Bazley's bounds for two charged anyons with statistics parameter 2/3 in a trap

Two anyons in a plane gain the phase exp(iπα), α = 2/3, on exchange, and their wavefunction vanishes at contact. They have H = ½(p₁² + p₂² + r₁² + r₂²) + V in oscillator units, with V = 5/r at distance r. E is the lowest level with relative angular momentum α and an unexcited centre of mass.

Bounds are rounded outwards (lower ones down, upper ones up). Gaps and other percentages come from the printed numbers.

Write the state as f(r) times the free r^(2/3) exp(−r²/4). On f, H = 8/3 + K + V, and means ⟨…⟩ have the weight r^(7/3) exp(−r²/2). Here Krᵏ = k rᵏ − k(k + 4/3) rᵏ⁻², so Kr² = −20/3 + 2r² and Kr⁴ = −(64/3)r² + 4r⁴. ⟨Krᵏ⟩ = 0 and ⟨r⟩ = μ = √2 Γ(13/6)/Γ(5/3) ≈ 1.695560 give ⟨r⁻¹⟩ = (3/7)μ, ⟨r²⟩ = 10/3, ⟨r³⟩ = (13/3)μ, ⟨r⁴⟩ = 160/9, ⟨r⁵⟩ = (247/9)μ, ⟨r⁶⟩ = 3520/27, ⟨r⁷⟩ = (6175/27)μ, ⟨r⁸⟩ = 98560/81 and ⟨r⁹⟩ = (191425/81)μ.

K has eigenfunctions f₀ = 1, f₁ = 1 − (3/10)r² and f₂ = 1 − (3/5)r² + (9/160)r⁴, at 0, 2 and 4, and ⟨f₁²⟩ = ⟨1 − (3/5)r² + (9/100)r⁴⟩ = 1 − 2 + 8/5 = 3/5 and ⟨f₂²⟩ = ⟨1 − (6/5)r² + (189/400)r⁴ − (27/400)r⁶ + (81/25600)r⁸⟩ = 1 − 4 + 42/5 − 44/5 + 77/20 = 9/20. If P projects on the first n, Schwarz's inequality gives Bazley's V ≥ P(PV⁻¹P)⁻¹P. K plus this smaller operator is an n × n matrix with all other levels untouched, so its levels are lower bounds. V⁻¹ = r/5 needs
⟨f₀|r|f₀⟩ = ⟨r⟩ = μ
⟨f₀|r|f₁⟩ = ⟨r − (3/10)r³⟩ = μ − (13/10)μ = −(3/10)μ
⟨f₁|r|f₁⟩ = ⟨r − (3/5)r³ + (9/100)r⁵⟩ = μ − (13/5)μ + (247/100)μ = (87/100)μ
⟨f₀|r|f₂⟩ = ⟨r − (3/5)r³ + (9/160)r⁵⟩ = μ − (13/5)μ + (247/160)μ = −(9/160)μ
⟨f₁|r|f₂⟩ = ⟨r − (9/10)r³ + (189/800)r⁵ − (27/1600)r⁷⟩ = μ − (39/10)μ + (5187/800)μ − (247/64)μ = −(441/1600)μ
⟨f₂|r|f₂⟩ = ⟨r − (6/5)r³ + (189/400)r⁵ − (27/400)r⁷ + (81/25600)r⁹⟩ = μ − (26/5)μ + (5187/400)μ − (247/16)μ + (7657/1024)μ = (20673/25600)μ.
Normalized, V⁻¹ ≈ [[0.3391, −0.1313, −0.02844], [−0.1313, 0.4917, −0.1799], [−0.02844, −0.1799, 0.6085]], which is inverted before rounding.
n = 1 gives the level 5/(μ) ≈ 2.949, but f₁ stays at 2, so only E − 8/3 ≥ 2.
For n = 2, inverting and adding K gives [[3.28913, 0.87854], [0.87854, 4.26837]], with lowest eigenvalue 3.77875 − √(0.48962² + 0.87854²) ≈ 2.773 < 4, so E − 8/3 ≥ 2.772.
For n = 3, inverting and adding K gives [[3.410, 1.087, 0.481], [1.087, 4.627, 0.827], [0.481, 0.827, 5.910]], with lowest eigenvalue 2.773 < 6, so E − 8/3 ≥ 2.772.

From above, ⟨1/r − (3/10)r⟩ = (3/7)μ − (3/10)μ = (9/70)μ and ⟨1/r − (3/5)r + (9/100)r³⟩ = (3/7)μ − (3/5)μ + (39/100)μ = (153/700)μ give the Ritz matrix [[3.633, 1.407], [1.407, 5.088]], with lowest eigenvalue 4.3605 − √(0.7275² + 1.407²) ≈ 2.777. Here are the bounds on E − 8/3, with gaps relative to V's shift of this level, about 2.77.
n | lower | upper | gap
1 | 2.000 | 3.634 | 59%
2 | 2.7729 | 2.7768 | 0.14%
4 | 2.7732 | 2.7760 | 0.10%
8 | 2.7739 | 2.7752 | 0.047%
16 | 2.77437 | 2.77484 | 0.017%
32 | 2.77457 | 2.77476 | 0.0069%
The last step divides the gap by 0.017/0.0069 ≈ 2.5 ≈ 2^1.3, and 80% of the rest is the lower bound's, measured from the middle of the final enclosure. Even functions miss the cusp f′(0)/f(0) = 15/7. Inner projections and Rayleigh–Ritz on 6 powers of r, odd ones included (20 ms), give 2.77472285424 ≤ E − 8/3 ≤ 2.77472285444. Altogether 5.44138952090 ≤ E ≤ 5.44138952111.